Raising a lower bound a few Pauli strings at a time: 10 electrons in 8 orbitals of the molecule CN(N)N with its N3–N2–N4–H10 dihedral at 0°

The molecule CH₇N₃ (SMILES CN(N)N, with its heavy atoms numbered from the left), turned about its N2–N4 bond so that the dihedral N3–N2–N4–H10 is 0° (from 155°). Bond lengths in Å: C–N2 1.45; N2–N4 1.42; C–H6 1.09. We keep 10 electrons in 8 delocalized RHF/6-31G orbitals, named by their main parts, and freeze the other 24. Filled in the mean field: 1 = σ(N2–N4) + σ(C–N2), 2 = σ(N2–N4) − σ(C–N2) − σ(C–H6), 3 = σ(N2–N4) − σ(C–N2) + σ(C–H6), 4 = sp(N2) − sp(N4), 5 = sp(N2) + sp(N4). Empty: 6 = σ*(N2–N4) − σ*(C–N2), 7 = σ*(C–N2) − σ*(C–H6), 8 = σ*(N2–N4) + σ*(C–N2) + σ*(C–H6).

We keep only the states in which each of the orbital pairs (1, 6), (2, 8) and (3, 7) holds one up and one down electron. Orbitals 4 and 5 stay full. Each electron is then a qubit, which is 0 in the first orbital of its pair and 1 in the second. Qubits 1, 2 and 3 are the pairs' up electrons, and 4, 5 and 6 their down electrons. Leaving out states can only raise the energy, so a lower bound for these qubits is not one for the whole active space. In Pauli strings, with rounded coefficients in millihartree and without its constant or any very small terms, H is defined as the average of this sum and its image under the exchange of qubits 1 ↔ 4, 2 ↔ 5 and 3 ↔ 6:
−39 X1 − 1093 Z1 + 3 X2 − 1021 Z2 − 31 X3 − 743 Z3 − 6 X1X2 + 42 X1Z2 − 45 Y1Y2 − 13 Z1X2 − 43 Z1Z2 + 26 X1X3 − 22 X1Z3 − 16 Y1Y3 − 9 Z1X3 − 20 Z1Z3 + 115 X1X4 + 42 X1Z4 + 19 Z1Z4 + 94 X1X5 + 2 X1Z5 + 7 Z1X5 + 7 Z1Z5 + 84 X1X6 − 27 X1Z6 + 6 Z1X6 − 13 Z1Z6 − 8 X2X3 + 5 X2Z3 − 52 Y2Y3 + 14 Z2X3 − 57 Z2Z3 + 80 X2X5 − 5 X2Z5 + 21 Z2Z5 + 126 X2X6 + 3 X2Z6 + 5 Z2X6 − 11 Z2Z6 + 91 X3X6 + 14 X3Z6 + 22 Z3Z6

E₀ is the lowest eigenvalue of this H. Its energy is linear in the moments, the expectation values of Pauli strings. As H is real, we can take the state to be real, so that strings with an odd number of Y's have moment zero. We also average the state over the exchange, so that a string and its image have the same moment. Minimizing ⟨H⟩ over all values of the moments that meet a chosen set of necessary conditions is a semidefinite program, and gives a lower bound (the moment or sum-of-squares hierarchy, or bootstrap).

The conditions that we impose are:
- Box bounds: every moment is within ±1.
- The square O†O has ⟨O†O⟩ ≥ 0 for every real combination O of the operators in a chosen basis, so that their moment matrix ⟨A†B⟩ is positive semidefinite. The basis can hold 1 and any string on one or two qubits, times i if it has an odd number of Y's. Products follow from X² = Y² = Z² = 1, XY = iZ, YZ = iX and ZX = iY. A moment enters the program when it first appears in H or in a condition, so a larger basis can bring new unknowns. So we test a candidate on the known part of its matrix, leaving out the operators whose products with it are new moments.

This H is small enough to diagonalize, so we do that first. To make a trial state, we take the main kets of the exact lowest state, and optimize and round their amplitudes. This trial state, which we don't normalize, gives an upper bound. Its kets give the qubits in order, with Z = 1 on 0 and Z = −1 on 1.
ψ = 500|000000⟩ − 27|001001⟩ − 25|100100⟩ − 18|010010⟩ − 17|001010⟩ − 17|010001⟩ − 11|010100⟩ − 11|001100⟩ − 11|100010⟩ − 11|100001⟩ − 3|101000⟩ − 3|000101⟩ − 2|110000⟩ − 2|011000⟩ − 2|000110⟩ + 2|101101⟩ − 2|000011⟩ + 2|011011⟩ + |110110⟩ + |101110⟩ + |110101⟩ + |011101⟩ + |101011⟩
Its energy is U ≈ −2954.347, and its correlation energy, counted from its first ket, is 22. By the gap we mean U minus the lower bound, and by a gain or loss a rise or fall of the lower bound. We also use E₀ to judge our progress and decide when to stop.

We start with these operators in the basis:
Basis: 1, X1, Z1, X2, Z2, X3, Z3, X4, Z4, X5, Z5, X6, Z6
The bound is then −3625.

At each step we look for single operators or small groups that would rule out the current minimizer, and shortlist them, mainly by cheap estimates that use ψ. We try each candidate by solving again, and keep the one that raises the bound most per operator. Those that we show or work through are picked afterwards: the winner, and a sample that favours large gains and violations. Choices are made before rounding, and ties or very near ties are broken arbitrarily. Gains, losses and computed bounds follow from the rounded gaps, so a very small gain or loss shows as zero. Moments, matrix entries, weights and other diagnostics are each rounded from unrounded values, so they can disagree in the last digits, or show as zero when small. Numbers are computed in floating point unless they are called proved. Proved bounds are rounded outwards, and the windows between them come from the printed numbers, as do percentages. By the minimizer we mean the optimal moments, taken near their analytic centre if they aren't unique.

In tables, O combines the new operators, and perhaps some already in the basis, so that its square has a negative average at the minimizer.

Steps 1 to 10, showing only what we keep:
step | gap | add | O | ⟨O†O⟩ | in ψ | gain
1 | 671 | iZ1Y2 | X1 − X2 − iZ1Y2 | −3.0 | 1.0 | 292
2 | 379 | iZ1Y3 | X1 − X3 − iZ1Y3 | −2.9 | 1.0 | 199
3 | 179.8 | iY1 | X1 + 0.7 iY1 + 0.7 X4 | −0.72 | 0.45 | 111.1
4 | 68.7 | iY2 | X2 + 0.9 iY2 + 0.4 X5 | −0.16 | 0.12 | 48.8
5 | 19.92 | iY3 | X3 + iY3 + 0.3 X6 | −0.080 | 0.044 | 17.34
6 | 2.577 | iZ2Y3 | X3 + iZ2Y3 + 0.1 X6 | −0.014 | 0.019 | 0.825
7 | 1.752 | X3Z6 | X3 + 0.5 iY3 − 0.5 X3Z6 + 0.1 X6 | −0.014 | 0.0037 | 0.497
8 | 1.255 | X1Z4 | X1 + 0.5 iY1 − 0.5 X1Z4 + 0.1 X4 | −0.010 | 0.0023 | 0.275
9 | 0.980 | iX2Y3, iY2X3 | Z2 − 0.8 Z3 + 0.7 Z5 + 0.7 iX2Y3 − 0.7 iY2X3 − 0.9 | −0.015 | 0.010 | 0.368
10 | 0.612 | Z3X6 | X2 + iY2 + 0.9 Z3X6 − 0.8 X6 | −0.11 | 0.022 | 0.204

If a square averages to −v at the minimizer, forcing it up to zero should raise the bound by about kv²/2, where k is its stiffness. A new operator often gains more than that, since it allows other squares too. One extra solve gives the stiffness of every square: 1/k = gᵀ(∇²Φ)⁻¹g, where g is the gradient of that average with respect to the independent moments, and Φ = −μ Σ log det is the interior-point solver's barrier, summed over the blocks and scalar inequalities, at the central path's point with μ = gap/200.

Step 11. The gap is 0.408. We try 29 candidates, and show 7.
add | lowest eigenvector of the enlarged matrix | eigenvalue −v | eigenvector's square in ψ | k | kv²/2 | gain
Z1X2, X2Z4 | 0.6 X1 − 0.4 X2Z4 + 0.4 Z1X2 − 0.4 X1Z4 + … | −0.0049 | 0.0029 | 4600 | 0.055 | 0.057
Z1X4 | 0.5 Z1X4 − 0.5 X4 + 0.4 X2 + 0.3 X3 + … | −0.045 | 0.0026 | 340 | 0.34 | 0.087
iZ2Y5 | 0.6 X1Z4 − 0.5 X1 + 0.5 X5 + 0.4 iZ2Y5 + … | −0.019 | 0.0038 | 170 | 0.031 | 0.025
iZ3Y6 | 0.6 iZ3Y6 + 0.5 X1Z4 − 0.5 X1 + 0.4 Z3X6 + … | −0.027 | 0.0026 | 120 | 0.044 | 0.074
Z4X6 | 0.6 Z4X6 + 0.5 X1 − 0.5 X1Z4 − 0.3 X6 + … | −0.049 | 0.0050 | 29 | 0.035 | 0.029
iY5Z6 | 0.6 X1Z4 − 0.5 X1 + 0.5 X5 + 0.4 iY5Z6 + … | −0.019 | 0.0060 | 160 | 0.029 | 0.024
iZ5Y6 | 0.5 X1Z4 + 0.5 iZ5Y6 − 0.5 X1 + 0.3 X6 + … | −0.022 | 0.0050 | 120 | 0.029 | 0.024
We keep Z1X4.

The dual solution is a certificate: it writes ⟨H⟩ as the bound plus nonnegative terms, such as weighted squares. A term's slack is its value in ψ, so the slacks add up to the gap and show where the bound, or ψ, falls short. In a tight certificate, an operator's square can therefore have a large weight only if the operator nearly annihilates ψ. A certificate's split into squares isn't unique, so squares that we quote in different places can come from different splits.

Step 12. The gap is 0.321. We try 29 candidates, and show 7.
Terms with most slack, taking at most one from each block: the square of X2 + 0.94 iY2 + 0.83 X3 + 0.77 iY3 + … with weight 262 has 0.09.
The minimizer has ⟨Z2Z3Z6⟩ = 0.9808 (0.992 in ψ), ⟨Z2⟩ = 0.9936, ⟨Z3⟩ = 0.9905, ⟨Z2Z3⟩ = 0.9838, ⟨Z2Z6⟩ = 0.9895 and ⟨Z3Z6⟩ = 0.9919. For O = Z3 − 0.9 Z2Z3 − 0.8 Z6 + 0.7 Z2,
⟨O†O⟩ = 2.94 − 1.8⟨Z2⟩ − 1.6⟨Z3Z6⟩ + 1.4⟨Z2Z3⟩ + 1.44⟨Z2Z3Z6⟩ − 1.26⟨Z3⟩ − 1.12⟨Z2Z6⟩ = 2.9400 (diagonal) − 2.9421 (cross terms) = −0.0021, against 0.012 in ψ.
Adding Z2Z3 would bring in 10 new moments, and give the enlarged matrix the lowest eigenvalue −0.0022, whose eigenvector's square has stiffness 3400, which suggests a gain of 0.008. It gains 0.012.
Other candidates:
add | eigenvector | −v | in ψ | k | kv²/2 | gain
iY6 | 0.6 iY3 + 0.6 iY6 + 0.3 X3 + 0.3 X6 + … | −0.0055 | 0.0010 | 2000 | 0.030 | 0.030
iY1Z4 | 0.6 iY1Z4 + 0.4 X1Z4 − 0.3 X2 − 0.3 iY3 + … | −0.0057 | 0.00067 | 1400 | 0.023 | 0.021
iZ1Y4 | 0.5 iZ1Y4 + 0.5 Z1X4 + 0.5 iY1 + 0.4 X1 + … | −0.0036 | 0.00018 | 5300 | 0.034 | 0.022
Z1Z5 | 0.5 X4 − 0.5 Z1X4 + 0.4 Z1Z5 − 0.4 Z5 + … | −0.0020 | 0.0022 | 2700 | 0.005 | 0.004
Z2Z3, iY3X6, Z3Z6 | 0.5 Z2Z3 − 0.5 Z3Z6 − 0.5 Z2 + 0.5 Z6 + … | −0.012 | 0.0002 | 310 | 0.022 | 0.050
iZ3Y6 | 0.6 Z3X6 + 0.5 iZ3Y6 + 0.4 X3 + 0.3 iY3 + … | −0.0059 | 0.0012 | 770 | 0.013 | 0.049
We keep iZ3Y6. To see why iZ3Y6 and Z3X6 go together, note that iZ3Y6|000000⟩ = −Z3X6|000000⟩. So this ket of ψ is annihilated by iZ3Y6 + Z3X6. Its square averages to 0.018 in ψ, against 1.0 for iZ3Y6 alone. The new certificate has iZ3Y6 in the square of Z3X6 + 0.81 iZ3Y6 + 0.37 X3 + 0.32 iY3 + …, with weight 23.

Step 13. The gap is 0.272. We try 29 candidates, and show 9.
The minimizer has ⟨Z2Z3Z6⟩ = 0.9808 (0.992 in ψ), ⟨Z3⟩ = 0.9906, ⟨Z2Z6⟩ = 0.9896, ⟨Y3Y6⟩ = 0.110 and ⟨Z2X3X6⟩ = −0.108. For O = Z6 − 0.5 Z2 − 0.5 Z3Z6 − 0.1 X3X6,
⟨O†O⟩ = 1.51 − ⟨Z2Z6⟩ − ⟨Z3⟩ + 0.5⟨Z2Z3Z6⟩ + 0.1⟨Z2X3X6⟩ − 0.1⟨Y3Y6⟩ = 1.51000 − 0.98960 − 0.99060 + 0.49040 − 0.01080 − 0.01100 = −0.00160, against 0.0042 in ψ.
Adding X3X6 and Z3Z6 would bring in 5 new moments, and give eigenvalue −0.0056 and stiffness 1000, so we expect 0.016. They gain 0.035, and separately they gain 0.008 and 0.001.
Other candidates:
add | eigenvector | −v | in ψ | k | kv²/2 | gain
iY4 | 0.6 iY1 + 0.6 iY4 + 0.3 X1Z4 + 0.3 Z1X4 + … | −0.0040 | 0.00088 | 2500 | 0.020 | 0.008
iY6 | 0.5 iY6 + 0.5 X6 − 0.5 Z3X6 − 0.5 iZ3Y6 + … | −0.00074 | 0.000040 | 110000 | 0.030 | 0.028
iY1Z3 | 0.6 X1 − 0.5 X3 + 0.4 iY1 + 0.2 iY1Z3 + … | −0.00019 | 0.00036 | 340000 | 0.006 | 0.017
iY1Z4 | 0.6 iY1Z4 + 0.4 X1Z4 − 0.3 X2 − 0.3 iY3 + … | −0.0056 | 0.00053 | 1200 | 0.019 | 0.019
iZ1Y4 | 0.5 iZ1Y4 + 0.5 Z1X4 + 0.5 iY1 + 0.4 X1 + … | −0.0034 | 0.00016 | 5500 | 0.032 | 0.020
iY2Z3 | 0.6 iY3 − 0.5 iY2 + 0.4 X3 + 0.2 iY2Z3 + … | −0.00010 | 0.00010 | 760000 | 0.004 | 0.007
Z2Z4 | 0.5 X1 + 0.4 Z2Z4 − 0.4 Z2 − 0.3 Z4 + … | −0.0023 | 0.0019 | 3100 | 0.008 | 0.011
Z5X6, iZ5Y6 | 0.5 Z3X6 + 0.5 iZ3Y6 − 0.5 iZ5Y6 − 0.5 Z5X6 + … | −0.011 | <0.0001 | 300 | 0.018 | 0.013
We keep iY6. Note that iY6|000000⟩ = −X6|000000⟩. So this ket of ψ is annihilated by iY6 + X6. Its square averages to 0.018 in ψ, against 1.0 for iY6 alone. The new certificate has iY6 in the square of iY6 + X6 + 0.71 X3 + 0.68 iY3 + …, with weight 59.

Step 14. The gap is 0.244. We try 30 candidates, and show 9.
add | eigenvector | −v | in ψ | k | kv²/2 | gain
iY1Z3 | 0.5 X1 − 0.5 X3 + 0.4 iY1 + 0.1 iY1Z3 + … | −0.00014 | 0.00034 | 260000 | 0.003 | 0.012
iY1Z4 | 0.6 iY1Z4 + 0.4 X1Z4 − 0.3 iY3 − 0.3 X2 + … | −0.0054 | 0.00051 | 1100 | 0.016 | 0.016
iZ1Y4 | 0.5 iZ1Y4 + 0.4 Z1X4 − 0.4 iY6 + 0.4 iY1 + … | −0.0050 | 0.00027 | 2500 | 0.031 | 0.021
iZ1Y6 | 0.5 X4 − 0.5 Z1X4 − 0.3 Z5 − 0.2 iZ1Y6 + … | −0.00051 | 0.0015 | 13000 | 0.002 | 0.009
iZ1Y6, iZ4Y6 | 0.5 X4 − 0.5 Z1X4 − 0.4 iZ1Y6 + 0.3 iZ4Y6 + … | −0.0015 | 0.0020 | 5600 | 0.006 | 0.024
X2X3 | 0.4 X2X3 − 0.4 iY6 − 0.4 X6 − 0.3 + … | −0.0014 | 0.00021 | 37 | <0.001 | 0.000
Y2Y3 | 0.5 Y2Y3 + 0.4 Z3X6 + 0.4 iZ3Y6 + 0.3 iY6 + … | −0.0014 | 0.00026 | 36 | <0.001 | 0.000
X2Z5 | 0.8 X2 + 0.5 iY2 − 0.3 X2Z5 + 0.06 X5 + … | −0.00055 | 0.0012 | 33000 | 0.005 | 0.005
iY3X5 | 0.4 Z2 + 0.4 iX2Y3 + 0.03 iY3X5 − 0.4 + … | −0.00033 | 0.0010 | 170000 | 0.009 | 0.025
We keep iY3X5.

Step 15. The gap is 0.219. We try 30 candidates, and show 7.
The minimizer has ⟨Y1Y2Z4⟩ = 0.0156 (0.009 in ψ; coefficient 0 in ⟨H⟩), ⟨Z2⟩ = 0.9937, ⟨X1X2⟩ = −0.0029 and ⟨Z1Z4⟩ = 0.9953. For O = X1 + iY1Z4 − 0.9 X2 − 0.9 iY2,
⟨O†O⟩ = 3.62 − 2⟨Z1Z4⟩ − 1.8⟨X1X2⟩ − 1.8⟨Y1Y2Z4⟩ − 1.62⟨Z2⟩ = 3.6200 − 1.9906 + 0.0052 − 0.0281 − 1.6098 = −0.0033, against 0.0067 in ψ.
Adding iY1Z4 would bring in 6 new moments, and give eigenvalue −0.0053 and stiffness 1000, so we expect 0.014. It gains 0.015.
Other candidates:
add | eigenvector | −v | in ψ | k | kv²/2 | gain
iY4 | 0.6 iY1 + 0.6 iY4 + 0.3 X1Z4 + 0.3 Z1X4 + … | −0.0039 | 0.00086 | 2600 | 0.020 | 0.008
iZ1Y4 | 0.5 iZ1Y4 + 0.4 Z1X4 − 0.4 iY6 + 0.4 iY1 + … | −0.0048 | 0.00024 | 2400 | 0.028 | 0.020
iZ1Y6 | 0.5 X4 − 0.5 Z1X4 − 0.3 Z5 − 0.2 iZ1Y6 + … | −0.00043 | 0.0014 | 18000 | 0.002 | 0.007
Z2X3 | 0.5 Z2X3 + 0.5 iZ2Y3 + 0.3 Z3X6 − 0.3 iY3 + … | −0.0013 | 0.00034 | 960 | 0.001 | 0.003
X2Z4, Z4X5, iZ4Y5 | 0.5 Z4X5 + 0.5 iZ4Y5 + 0.4 X4 − 0.4 Z1X4 + … | −0.0022 | 0.0013 | 1000 | 0.002 | 0.011
Z4Z5 | 0.6 X1 + 0.5 iY1 − 0.4 Z4Z5 + 0.3 Z5 + … | −0.00079 | 0.00020 | 7700 | 0.002 | 0.005
We keep iZ1Y4. Note that iZ1Y4|000000⟩ = −Z1X4|000000⟩. So this ket of ψ is annihilated by iZ1Y4 + Z1X4. Its square averages to 0.014 in ψ, against 1.0 for iZ1Y4 alone. The new certificate has iZ1Y4 in the square of Z1X4 + 0.98 iZ1Y4 + 0.14 iY1 + 0.07 Z5 + …, with weight 23.

Step 16. The gap is 0.199. We try 29 candidates, and show 10.
Terms with most slack: the square of X2 + 0.94 iY2 + 0.32 X3 + 0.32 X1 + … with weight 411 has 0.08.
The minimizer has ⟨Z1⟩ = 0.9930, ⟨Z2⟩ = 0.9937 and ⟨Z1Z5⟩ = 0.9857. For O = X1 + iY1 − X1Z5 − iY1Z5,
⟨O†O⟩ = 4 − 4⟨Z1⟩ − 4⟨Z2⟩ + 4⟨Z1Z5⟩ = 4.0000 − 3.9720 − 3.9748 + 3.9428 = −0.0040, against 0.0078 in ψ.
Adding X1Z5 and iY1Z5 would bring in 19 new moments, and give eigenvalue −0.0030 and stiffness 2100, so we expect 0.009. They gain 0.009, and separately they gain 0.006 and 0.008.
Other candidates:
add | eigenvector | −v | in ψ | k | kv²/2 | gain
iX1Y2, iY1X2 | 0.5 Z1 − 0.4 Z2 + 0.4 iX1Y2 − 0.4 iY1X2 + … | −0.0019 | 0.00068 | 3400 | 0.006 | 0.018
iY1Z2 | 0.6 X1 − 0.5 X2 + 0.4 iY1 + 0.2 iY1Z2 + … | −0.00015 | 0.00024 | 400000 | 0.005 | 0.016
X1Z5 | 0.7 X1 + 0.7 iY1 − 0.2 X1Z5 + 0.09 X1Z4 + … | −0.00033 | 0.00032 | 48000 | 0.003 | 0.006
Z2Z3 | 0.4 Z3 − 0.4 Z2Z3 + 0.4 Z2 − 0.4 + … | −0.00039 | 0.00010 | 10000 | 0.001 | 0.002
X2Z4 | 0.6 X1 + 0.4 iY1 − 0.4 X2 + 0.1 X2Z4 + … | −0.00011 | 0.000090 | 200000 | 0.001 | 0.002
X2Z4, iY2Z4 | 0.5 iY2Z4 + 0.5 X2Z4 − 0.5 iY2 − 0.4 X2 + … | −0.0031 | 0.00004 | 1500 | 0.007 | 0.015
X2Z5 | 0.8 X2 + 0.6 iY2 − 0.2 X2Z5 + 0.06 X5 + … | −0.00043 | 0.00034 | 68000 | 0.006 | 0.010
iY3Z5 | 0.8 X3 + 0.6 iY3 + 0.2 iY3Z5 + 0.1 Z3X6 + … | −0.00017 | 0.00033 | 62000 | 0.001 | 0.004
Z5Z6 | 0.4 Z5 − 0.4 Z5Z6 + 0.4 Z6 − 0.4 + … | −0.00025 | 0.00014 | 15000 | <0.001 | 0.001
We keep iY1Z2. The new certificate has iY1Z2 in the square of X2 + 0.96 iY2 − 0.31 X1 − 0.04 iY1Z2 + …, with weight 448, and its cross terms with iY1Z2 supply −39 of the coefficient −45 of ⟨Y1Y2⟩ in ⟨H⟩.

Step 17. The gap is 0.183. We try 29 candidates, and show 7.
add | eigenvector | −v | in ψ | k | kv²/2 | gain
iY1Z3 | 0.5 X1 − 0.5 X3 + 0.3 iY1 + 0.1 iY1Z3 + … | −0.00011 | 0.00031 | 410000 | 0.002 | 0.011
X1Z5, iY1Z5 | 0.5 iY1 − 0.5 X1Z5 − 0.5 iY1Z5 + 0.3 X1 + … | −0.0031 | 0.00026 | 1200 | 0.006 | 0.006
X2X4, Z2Z4 | 0.6 Z4 + 0.5 Z2 − 0.5 Z2Z4 − 0.4 + … | −0.0029 | 0.00023 | 1600 | 0.007 | 0.006
X2Z5 | 0.8 X2 + 0.6 iY2 − 0.2 X2Z5 + 0.06 X5 + … | −0.00046 | 0.00035 | 67000 | 0.007 | 0.011
iZ2Y6 | 0.6 X6 + 0.5 iY6 − 0.3 iY2 + 0.1 iZ2Y6 + … | −0.00010 | 0.00014 | 160000 | 0.001 | 0.016
iY3X4 | 0.4 iX2Y3 − 0.4 iY2X3 + 0.008 iY3X4 − 0.4 + … | −0.000026 | 0.00049 | 2000000 | 0.001 | 0.001
Y3Y5 | 0.5 iY3X5 − 0.5 Y3Y5 − 0.4 iY1Z2 + 0.4 iY1 + … | −0.0075 | 0.0019 | 44 | 0.001 | 0.002
We keep iZ2Y6.

Step 18. The gap is 0.167. We try 30 candidates, and show 6.
add | eigenvector | −v | in ψ | k | kv²/2 | gain
X1Z5, iY1Z5 | 0.5 iY1 − 0.5 X1Z5 − 0.5 iY1Z5 + 0.4 X1 + … | −0.0025 | 0.00017 | 1600 | 0.005 | 0.005
X2Z5 | 0.8 X2 + 0.6 iY2 − 0.2 X2Z5 + 0.06 X5 + … | −0.00055 | 0.00040 | 120000 | 0.018 | 0.027
X3X5 | 0.5 iY1Z2 − 0.5 iY1 − 0.4 iY3X5 − 0.4 X3X5 + … | −0.0047 | 0.0038 | 62 | 0.001 | 0.001
Y3Y5 | 0.5 iY3X5 − 0.5 Y3Y5 − 0.4 iY1Z2 + 0.4 iY1 + … | −0.0073 | 0.0018 | 48 | 0.001 | 0.001
Z4X5, iZ4Y5 | 0.6 Z1X4 + 0.5 iZ1Y4 − 0.5 iZ4Y5 − 0.4 Z4X5 + … | −0.0038 | 0.00036 | 530 | 0.004 | 0.002
Z4X6 | 0.6 iZ3Y6 + 0.5 Z3X6 + 0.3 X4 + 0.2 Z4X6 + … | −0.00046 | 0.00061 | 5600 | 0.001 | 0.004
We keep X2Z5.

Step 19. The gap is 0.140. We try 30 candidates, and show 6.
Terms with most slack: the square of X1 + 0.97 iY1 + 0.76 X2 + 0.71 iY2 + … with weight 274 has 0.053.
add | eigenvector | −v | in ψ | k | kv²/2 | gain
iY5 | 0.6 iY5 + 0.5 X5 − 0.3 iZ1Y4 − 0.3 iZ2Y6 + … | −0.0058 | 0.0021 | 420 | 0.007 | 0.012
Z1X3 | 0.6 iY1 + 0.5 X1 − 0.3 Z1X3 − 0.3 iZ1Y3 + … | −0.00026 | 0.00016 | 55000 | 0.002 | 0.017
Z1X5, iZ4Y5 | 0.7 Z1X4 + 0.6 iZ1Y4 − 0.4 iZ4Y5 − 0.3 Z1X5 + … | −0.0016 | 0.00086 | 1500 | 0.002 | 0.002
iZ2Y5 | 0.4 iY3 − 0.4 iZ2Y5 + 0.4 X6 − 0.4 X5 + … | −0.0039 | 0.00094 | 1000 | 0.008 | 0.007
Z2X6 | 0.6 iZ2Y6 + 0.5 Z2X6 − 0.4 X2Z5 + 0.2 X2 + … | −0.0025 | 0.0017 | 1300 | 0.004 | 0.015
Y3Y5 | 0.5 Y3Y5 − 0.5 iY3X5 + 0.4 iY2 + 0.3 X2 + … | −0.019 | 0.0017 | 1.7 | <0.001 | 0.002
We keep Z1X3. Note that Z1X3|000000⟩ = −iZ1Y3|000000⟩. So this ket of ψ is annihilated by Z1X3 + iZ1Y3. Its square averages to 0.018 in ψ, against 1.0 for Z1X3 alone. The new certificate has Z1X3 in the square of X1 + 0.98 iY1 − 0.33 X3 − 0.32 iZ1Y3 − 0.3 Z1X3 + …, with weight 80.

With 20 operators added, the bound is −2954.470 and the gap is 0.123. We stop here, because little is left to gain in this way.

Putting every allowed operator into the basis would leave a gap of 0.057.

To see which of the first 18 choices still matter, we take each out of the final basis in turn:
operators | gain when added | loss if removed now
iZ1Y2 | 292 | 0.012
iZ1Y3 | 199 | 0.041
iY1 | 111.1 | 0.488
iY2 | 48.8 | 2.595
iY3 | 17.34 | 0.094
iZ2Y3 | 0.825 | 0.011
X3Z6 | 0.497 | 0.010
X1Z4 | 0.275 | 0.020
iX2Y3, iY2X3 | 0.368 | 0.077
Z3X6 | 0.204 | 0.014
Z1X4 | 0.087 | 0.031
iZ3Y6 | 0.049 | 0.018
iY6 | 0.028 | 0.046
iY3X5 | 0.025 | 0.000
iZ1Y4 | 0.020 | 0.049
iY1Z2 | 0.016 | 0.014
iZ2Y6 | 0.016 | 0.037
X2Z5 | 0.027 | 0.031

A cheaper search takes the candidate with the highest score per operator at each step, without trying the others. Let −v be the lowest eigenvalue that the candidate's block would have at the minimizer, and s the average in ψ of that eigenvector's square. From the same start, each score picks up to 13 operators, and stops sooner if it finds no candidate that fits. These are its picks, and the gap after each:
By the violation v: iX1Y2 → 491; iZ2Y3 → 246.0; iY1Z3 → 153.3; iY2X5 → 83.5; iY2Z3 → 70.8; iY1X2 → 51.2; iZ2Y5 → 48.7; iY1X4 → 33.0; iX1Y4 → 30.5; iZ1Y3 → 20.05; Z3Z6 → 18.77; iY3 → 4.15; Y1Y4 → 3.51.
By the relative violation v/(v + s): iY3 → 424; iY1 → 191.5; Z1Z6 → 191.0; iY2 → 2.849; X1Z4 → 2.719; Z1X4 → 2.596; iZ1Y4 → 2.569; iY1Z4 → 2.566; X3Z6 → 2.302; iY5 → 2.179; iZ1Y3 → 1.326; Y1Y6 → 1.319; iZ3Y6 → 1.317.
By their product v²/(v + s): iX4Y5 and iY4X5 → 481; iX5Y6 and iY5X6 → 267.1; iX3Y6 → 202.3; iX2Y5 → 141.3; iX1Y4 → 98.9; iX3Y4 → 24.64; iY3X6 → 21.20; iY2X5 → 17.07; iY1X4 → 15.43; iY4Z5 → 12.23; X3X4 → 10.55.
The search above left 0.272 after 13 operators.

The sum-of-squares certificate for the conditions that we chose, rounded to rational numbers and verified in exact arithmetic, proves E₀ ≥ −2954.470. These are some of its main squares:
weight | operator | slack
564 | X1 + 0.97 iY1 + 0.08 Z1X4 + 0.07 X6 + … | 0.044
537 | X2 + 0.95 iY2 + 0.11 X6 + 0.08 iY6 + … | 0.033
292 | X6 + 0.97 iY6 + 0.11 X3Z6 + 0.1 X3 + … | 0.015
40 | X3 + 0.9 iY3 − 0.66 iZ3Y6 − 0.53 Z3X6 + … | 0.004
18 | Z3 + 0.85 iY2X3 − 0.84 iX2Y3 − 0.75 Z2 + … | 0.012
17 | Z1X4 + 0.94 iZ1Y4 + 0.16 Z1X3 + 0.14 iZ1Y3 + … | 0.001
Note that X1|000000⟩ = −iY1|000000⟩. So this ket of ψ is annihilated by X1 + iY1. Its square averages to 0.014 in ψ, against 1.0 for X1 alone.

With the trial state, we have proved −2954.470 ≤ E₀ ≤ −2954.346, a window of 0.124, or 0.56% of ψ's correlation energy. Our earlier diagonalization gave E₀ ≈ −2954.403, so the lower bound is off by 0.067 and the upper by 0.057.